A rotor, row by row in Fourier space

(a) A particle on a ring has H = (p − 1/4)² + V on 2π-periodic functions, with p = −i d/dθ and V = −6 cos θ − 4 cos 2θ. Enclose its lowest energy E₀.
(b) As in (a), with H = (p − 1/3)² + V.

Bounds are rounded outwards (lower ones down, upper ones up). Gaps and percentages come from the rounded numbers as printed.

(a) On e^(inθ), H has the diagonal dₙ = (n − 1/4)², with −3 at distance 1 and −2 at distance 2. For weights wₙ > 0, 2|ab| ≤ ta² + b²/t with t = wₘ/wₙ on each link shows that H ≥ E if (dₙ − E)wₙ ≥ Σ|Hₙₘ|wₘ, summed over m ≠ n, in every row. Start from w = 1 and raise the weights to the least integers that work.

For E = −15/2 the weights are 2, 4, 7, 9, 9, 6, 3, 2 at n = −3, …, 4:
  n = −3: (289/16)·2 = 289/8 ≥ 3(1 + 4) + 2(1 + 7) = 31
  n = −2: (201/16)·4 = 201/4 ≥ 3(2 + 7) + 2(1 + 9) = 47
  n = −1: (145/16)·7 = 1015/16 ≥ 3(4 + 9) + 2(2 + 9) = 61
  n = 0: (121/16)·9 = 1089/16 ≥ 3(7 + 9) + 2(4 + 6) = 68
  n = 1: (129/16)·9 = 1161/16 ≥ 3(9 + 6) + 2(7 + 3) = 65
  n = 2: (169/16)·6 = 507/8 ≥ 3(9 + 3) + 2(9 + 2) = 58
  n = 3: (241/16)·3 = 723/16 ≥ 3(6 + 2) + 2(9 + 1) = 44
  n = 4: (345/16)·2 = 345/8 ≥ 3(3 + 1) + 2(6 + 1) = 26
Further out w = 1, the left side is at least 409/16 and the right at most 19. So E₀ ≥ −15/2 = −7.5.

For E = −7 the weights are 3, 8, 18, 33, 43, 39, 25, 12, 5, 2 at n = −4, …, 5:
  n = −4: (401/16)·3 = 1203/16 ≥ 3(1 + 8) + 2(1 + 18) = 65
  n = −3: (281/16)·8 = 281/2 ≥ 3(3 + 18) + 2(1 + 33) = 131
  n = −2: (193/16)·18 = 1737/8 ≥ 3(8 + 33) + 2(3 + 43) = 215
  n = −1: (137/16)·33 = 4521/16 ≥ 3(18 + 43) + 2(8 + 39) = 277
  n = 0: (113/16)·43 = 4859/16 ≥ 3(33 + 39) + 2(18 + 25) = 302
  n = 1: (121/16)·39 = 4719/16 ≥ 3(43 + 25) + 2(33 + 12) = 294
  n = 2: (161/16)·25 = 4025/16 ≥ 3(39 + 12) + 2(43 + 5) = 249
  n = 3: (233/16)·12 = 699/4 ≥ 3(25 + 5) + 2(39 + 2) = 172
  n = 4: (337/16)·5 = 1685/16 ≥ 3(12 + 2) + 2(25 + 1) = 94
  n = 5: (473/16)·2 = 473/8 ≥ 3(5 + 1) + 2(12 + 1) = 44
Further out w = 1, the left side is at least 553/16 and the right at most 30. So E₀ ≥ −7.

The amplitudes 1, 2, 5, 9, 12, 11, 7, 3, 1 from n = −4 give E₀ ≤ [289/16 + 169/4 + 2025/16 + 2025/16 + 9 + 1089/16 + 2401/16 + 1089/16 + 225/16 − 6(2 + 10 + 45 + 108 + 132 + 77 + 21 + 3) − 4(5 + 18 + 60 + 99 + 84 + 33 + 7)]/(1 + 4 + 25 + 81 + 144 + 121 + 49 + 9 + 1) = −15943/2320 < −6.871.

So −7.000 ≤ E₀ ≤ −6.871, a gap of 4.1% of the zero-point energy (3.11). Numerically (uncertified) E₀ ≈ −6.8929. On the same scale the lower bounds −7.500 and −7.000 miss it by 20% and 3.4%, and the upper by 0.70%.

(b) On e^(inθ), H has the diagonal dₙ = (n − 1/3)², with −3 at distance 1 and −2 at distance 2.

For E = −15/2 the weights are 2, 3, 5, 7, 6, 4, 2 at n = −3, …, 3:
  n = −3: (335/18)·2 = 335/9 ≥ 3(1 + 3) + 2(1 + 5) = 24
  n = −2: (233/18)·3 = 233/6 ≥ 3(2 + 5) + 2(1 + 7) = 37
  n = −1: (167/18)·5 = 835/18 ≥ 3(3 + 7) + 2(2 + 6) = 46
  n = 0: (137/18)·7 = 959/18 ≥ 3(5 + 6) + 2(3 + 4) = 47
  n = 1: (143/18)·6 = 143/3 ≥ 3(7 + 4) + 2(5 + 2) = 47
  n = 2: (185/18)·4 = 370/9 ≥ 3(6 + 2) + 2(7 + 1) = 40
  n = 3: (263/18)·2 = 263/9 ≥ 3(4 + 1) + 2(6 + 1) = 29
Further out w = 1, the left side is at least 377/18 and the right at most 19. So E₀ ≥ −15/2 = −7.5.

For E = −7 the weights are 3, 7, 16, 30, 41, 39, 26, 13, 5, 2 at n = −4, …, 5:
  n = −4: (232/9)·3 = 232/3 ≥ 3(1 + 7) + 2(1 + 16) = 58
  n = −3: (163/9)·7 = 1141/9 ≥ 3(3 + 16) + 2(1 + 30) = 119
  n = −2: (112/9)·16 = 1792/9 ≥ 3(7 + 30) + 2(3 + 41) = 199
  n = −1: (79/9)·30 = 790/3 ≥ 3(16 + 41) + 2(7 + 39) = 263
  n = 0: (64/9)·41 = 2624/9 ≥ 3(30 + 39) + 2(16 + 26) = 291
  n = 1: (67/9)·39 = 871/3 ≥ 3(41 + 26) + 2(30 + 13) = 287
  n = 2: (88/9)·26 = 2288/9 ≥ 3(39 + 13) + 2(41 + 5) = 248
  n = 3: (127/9)·13 = 1651/9 ≥ 3(26 + 5) + 2(39 + 2) = 175
  n = 4: (184/9)·5 = 920/9 ≥ 3(13 + 2) + 2(26 + 1) = 99
  n = 5: (259/9)·2 = 518/9 ≥ 3(5 + 1) + 2(13 + 1) = 46
Further out w = 1, the left side is at least 319/9 and the right at most 28. So E₀ ≥ −7.

The amplitudes 1, 2, 6, 11, 15, 14, 9, 4, 2 from n = −4 give E₀ ≤ [169/9 + 400/9 + 196 + 1936/9 + 25 + 784/9 + 225 + 1024/9 + 484/9 − 6(2 + 12 + 66 + 165 + 210 + 126 + 36 + 8) − 4(6 + 22 + 90 + 154 + 135 + 56 + 18)]/(1 + 4 + 36 + 121 + 225 + 196 + 81 + 16 + 4) = −1565/228 < −6.864.

So −7.000 ≤ E₀ ≤ −6.864, a gap of 4.4% of the zero-point energy (3.11). Numerically (uncertified) E₀ ≈ −6.8929. On the same scale the lower bounds −7.500 and −7.000 miss it by 20% and 3.4%, and the upper by 0.93%.